An electron in a nanocrystal of tetrahedral symmetry with 26 facets

In nm, the crystal is cut out by x ≤ 3, x + y ≤ 4, x + y − z ≤ 5 and x + y + z ≤ 4, with their images under permutations of x, y and z and changes of two signs. Bound the lowest eigenvalue λ of the continuum −∇² with hard walls, and the confinement energy 38.1λ/m meV for an effective mass of m = 0.067 electron masses.

Bounds are rounded outwards (lower ones down, upper ones up). Gaps, percentages and energies in meV come from the printed bounds.

facet | copies | corners | area | distance from (0, 0, 0) | copies×area/distance
x = 3 | 6 | (3, 0, −1), (3, 1, −1), (3, 1, 0), (3, 0, 1), (3, −1, 1), (3, −1, 0) | 3 | 3 | 6
x + y = 4 | 12 | (3, 1, −1), (1, 3, −1), (1, 3, 0), (3, 1, 0) | 2√2 | 2√2 | 12
x + y − z = 5 | 4 | (1, 1, −3), (1, 3, −1), (3, 1, −1) | 2√3 | 5√3/3 | 24/5
x + y + z = 4 | 4 | (3, 0, 1), (3, 1, 0), (1, 3, 0), (0, 3, 1), (0, 1, 3), (1, 0, 3) | 13√3/2 | 4√3/3 | 39/2

The volume is 18 + 32 + 40/3 + 104/3 = 98, and a ball of that volume has a lower level (Faber–Krahn), so λ ≥ 1.206. A trial state that is constant on scaled copies of the surface gives λ ≤ π²Σ(area/distance)/(3×volume) ≈ π²×42.300/(3×98.000), at most 1.421.

The section at height z or −z has the area S = 28 − 4z − z² for 0 ≤ z ≤ 1 and 39 − 18z + 2z² for 1 ≤ z ≤ 3. By Faber–Krahn in the plane it costs at least V = (2.4048255…)²π/S, so the lowest level of −f″ + Vf is a lower bound. With each slab's least V, integrate −f″ + Vf = 1.1f downwards from f(3) = 0:

down to z | largest S | V ≥ | −f′/f
2.8 | 4.280 | 4.24 | 5.21
2.6 | 5.720 | 3.17 | 2.79
2.4 | 7.320 | 2.48 | 1.98
2.2 | 9.080 | 2.00 | 1.55
2 | 11.00 | 1.65 | 1.27
1.8 | 13.08 | 1.38 | 1.06
1.6 | 15.32 | 1.18 | 0.886
1.4 | 17.72 | 1.02 | 0.739
1.2 | 20.28 | 0.895 | 0.608
1 | 23.00 | 0.789 | 0.486
0.8 | 24.16 | 0.752 | 0.379
0.6 | 25.24 | 0.719 | 0.281
0.4 | 26.24 | 0.692 | 0.188
0.2 | 27.16 | 0.668 | 0.098
0 | 28.00 | 0.648 | 0.0066

With no node and f still growing at the middle, λ ≥ 1.1. Among states even under x ↔ y and x ↔ −y, Liu's Crouzeix–Raviart bound (13960 faces) puts the first two levels above 1.19 and 2.22. Given the second, Lehmann–Goerisch turns each Ritz upper bound into a lower one, here with polynomials on 120 tetrahedra:

degree | functions | lower | upper | gap/upper | time
2 | 138 | 1.254 | 1.328 | 5.6% | 20 ms
3 | 489 | 1.2943 | 1.2972 | 0.22% | 60 ms
4 | 1188 | 1.29565 | 1.29636 | 0.055% | 0.2 s
6 | 4110 | 1.296048 | 1.296144 | 0.0074% | 1.0 s

With 1.296048 ≤ λ ≤ 1.296144, the energy is 737.006 to 737.061 meV, of which Faber–Krahn proves 93% and the slices 85%. The lowest level that is odd under x ↔ y lies in [2.5761, 2.5804], by the same method, so it is 727.8 to 730.4 meV higher.